Classical Heisenberg spins on the sawtooth chain, with J₁, J₂ and J₃

The infinite sawtooth chain has sites (0,0) of type A and (1,1) of type B, repeated with period (2,0), with metric R² = x² + y². Each site has a classical unit vector S in three dimensions, and H = Σ J Sᵢ·Sⱼ, counting each pair once, with couplings labelled by symmetry class.

class | R² | example | pairs per site
1 | 2 | (0,0) to (1,1), A–B | 1
2 | 4 | (0,0) to (2,0), A–A | 1/2
3 | 10 | (0,0) to (3,1), A–B | 1

Bound the ground-state energy per site, E₀, for (J₁, J₂, J₃) = (−5, 2, −3), (8, 3, −1), (6, 4, 1) and (−3, 2, 1).

Decimal bounds are rounded outwards (lower ones down, upper ones up). Gaps come from the printed bounds.

The Luttinger–Tisza method relaxes |S| = 1 on every site to ⟨|S|²⟩ = 1 on average. The energy is then a quadratic form in Fourier modes, so E₀ ≥ min λ(k), where λ is the lowest eigenvalue of Λ = ½ Σ J e^(ik·r), summed over the separations r from one sublattice to another. Here k·r = ux, and the sublattices are those of (0,0) and (1,1). The nonzero upper entries are
Λ₁₁ = J₂ cos 2u
Λ₁₂ = J₁ cos u + J₃ cos 3u

Symmetric points of the zone, with some exact eigenvalues, are:
k₁ = 0°
k₂ = 90°: −J₂, 0

For (−5, 2, −3), in terms of each class's mean C = ⟨Sᵢ·Sⱼ⟩, the energy per site is E = −5C₁ + C₂ − 3C₃ ≥ −9. A squared sum of the spins a, b, c, … of a cluster is never negative, and averaging it over the cluster's symmetry images constrains these means. Brackets give the classes of its pairs. Elaborate squares can do better than simple ones, but are listed only where they match the best bound from λ.
On the triangle a (−2,0), b (0,0), c (1,1) [bc in class 1; ab in 2; ac in 3], ⟨|a + b − 2c|²⟩ = 6 − 4C₁ + 2C₂ − 4C₃, so L₁ = 3 − 2C₁ + C₂ − 2C₃ ≥ 0. So E + 7 = L₁ + 3(1 − C₁) + (1 − C₃) ≥ 0.
In floating point, λ = −7.0623, −2 at the symmetric points. The least found is −7.0623, at k₁. That is weaker than the bound so far. The eigenvector at 0° would need |S|² = (0.88, 1.12) on the sublattices.
Lyons and Kaplan fix ⟨|S|²⟩ on each type of site, so a shift of Λ’s diagonal that sums to zero costs unit spins nothing. Adding −1 on A and 1 on B lifts the least λ to −7, at k₁.
Collinear spins at azimuth k·r + φ on the site at r (one φ for each sublattice), with k = 0°, φ = (0°, 0°), all at polar angle 90° (as whenever none is given), have C = (1, 1, 1) and E = −7. So E₀ = −7. Relative to the size of the upper bound, the gaps were 29% (bonds) and 0 (squares).

For (8, 3, −1), E = 8C₁ + (3/2)C₂ − C₃ ≥ −21/2.
On the right triangle a (0,0), b (2,0), c (1,1) [ac, bc in 1; ab in 2], ⟨|a + b + 2c|²⟩ = 6 + 8C₁ + 2C₂, so L₂ = 3 + 4C₁ + C₂ ≥ 0.
On the sites of L₂, L₃ = ⟨|a + b + c|²⟩ = 3 + 4C₁ + 2C₂ ≥ 0.
On the sites of L₁, L₄ = ⟨|b + c − a|²⟩ = 3 + 2C₁ − 2C₂ − 2C₃ ≥ 0. So E + 27/4 = L₂ + (3/4)L₃ + (1/2)L₄ ≥ 0.
Here λ = −5.6589, −3 at the symmetric points. The least found is −6.3780, at k = 41.9°. A grid of N steps along each reciprocal period misses at most B(2π/N)²/8, where B sums bounds on Λ's second derivatives in those phases. With B = 29/4, the grids N = 8, 64, 8192 (refined only where needed, in interval arithmetic) have the least λ = −6.3640, −6.3779, −6.3780, and so prove E₀ ≥ −6.93, −6.3867, −6.3781.
Adding −7/50 on A and 7/50 on B lifts the least λ to −6.3763, at k = 42.3°. With B = 29/4, the grid N = 8192 has the least λ = −6.3763, and so proves E₀ ≥ −6.3764.
Coplanar spins with k = 42.3°, φ = (0°, 180°) have C = (−0.739631, 0.094108, 0.600420) and E ≤ −6.3763. So −6.3764 ≤ E₀ ≤ −6.3763. The gaps were 65% (bonds), 5.9% (squares), 0.028% (Luttinger–Tisza) and 0.0016% (Lyons–Kaplan, all from the grid and rounding).

For (6, 4, 1), E = 6C₁ + 2C₂ + C₃ ≥ −9.
On the sites of L₁, ⟨|a + b + 2c|²⟩ = 6 + 4C₁ + 2C₂ + 4C₃, so L₅ = 3 + 2C₁ + C₂ + 2C₃ ≥ 0. So E + 21/4 = L₂ + (1/4)L₃ + (1/2)L₅ ≥ 0.
Here λ = −5.2801, −4 at the symmetric points. The least found is −5.2801, at k₁. That is weaker than the bound so far. The eigenvector at 0° would need |S|² = (0.73, 1.27) on the sublattices.
Adding −53/50 on A and 53/50 on B lifts the least λ to −5.0628, at k₁. With B = 31/4, the grid N = 8192 has the least λ = −5.0628, and so proves E₀ ≥ −5.0629.
Collinear spins with k = 0°, φ = (0°, 180°) have C = (−1, 1, −1) and E = −5. Coplanar spins with k = 90°, φ = (0°, 0°) and polar angles (151°, 0°) have C = (−0.8746, 0.5299, −0.8746) and E ≤ −5.0624. So −5.0629 ≤ E₀ ≤ −5.0624. The gaps were 78% (bonds), 3.7% (squares) and 0.0099% (Lyons–Kaplan).

For (−3, 2, 1), E = −3C₁ + C₂ + C₃ ≥ −5.
On the sites of L₁, ⟨|a − b + 2c|²⟩ = 6 − 4C₁ − 2C₂ + 4C₃, so L₆ = 3 − 2C₁ − C₂ + 2C₃ ≥ 0.
On the sites of L₂, L₇ = ⟨|a + b − c|²⟩ = 3 − 4C₁ + 2C₂ ≥ 0. So E + 25/8 = (1/4)L₆ + (5/8)L₇ + (1/2)(1 + C₃) ≥ 0.
Here λ = −1.2361, −2 at the symmetric points. The least found is −3.0600, at k = 57.5°. With B = 5, the grids N = 8, 64, 8192 have the least λ = −2.8964, −3.0577, −3.0600, and so prove E₀ ≥ −3.29, −3.0638, −3.0601. The eigenvector there would need |S|² = (1.16, 0.84) on the sublattices.
Adding 3/8 on A and −3/8 on B lifts the least λ to −3.0303, at k = 56°. With B = 5, the grid N = 8192 has the least λ = −3.0303, and so proves E₀ ≥ −3.0304.
Coplanar spins with k = 56°, φ = (0°, 0°) have C = (0.5592, −0.3746, −0.9781) and E ≤ −3.0303. So −3.0304 ≤ E₀ ≤ −3.0303. The gaps were 65% (bonds), 3.1% (squares), 0.98% (Luttinger–Tisza) and 0.0033% (Lyons–Kaplan, all from the grid and rounding).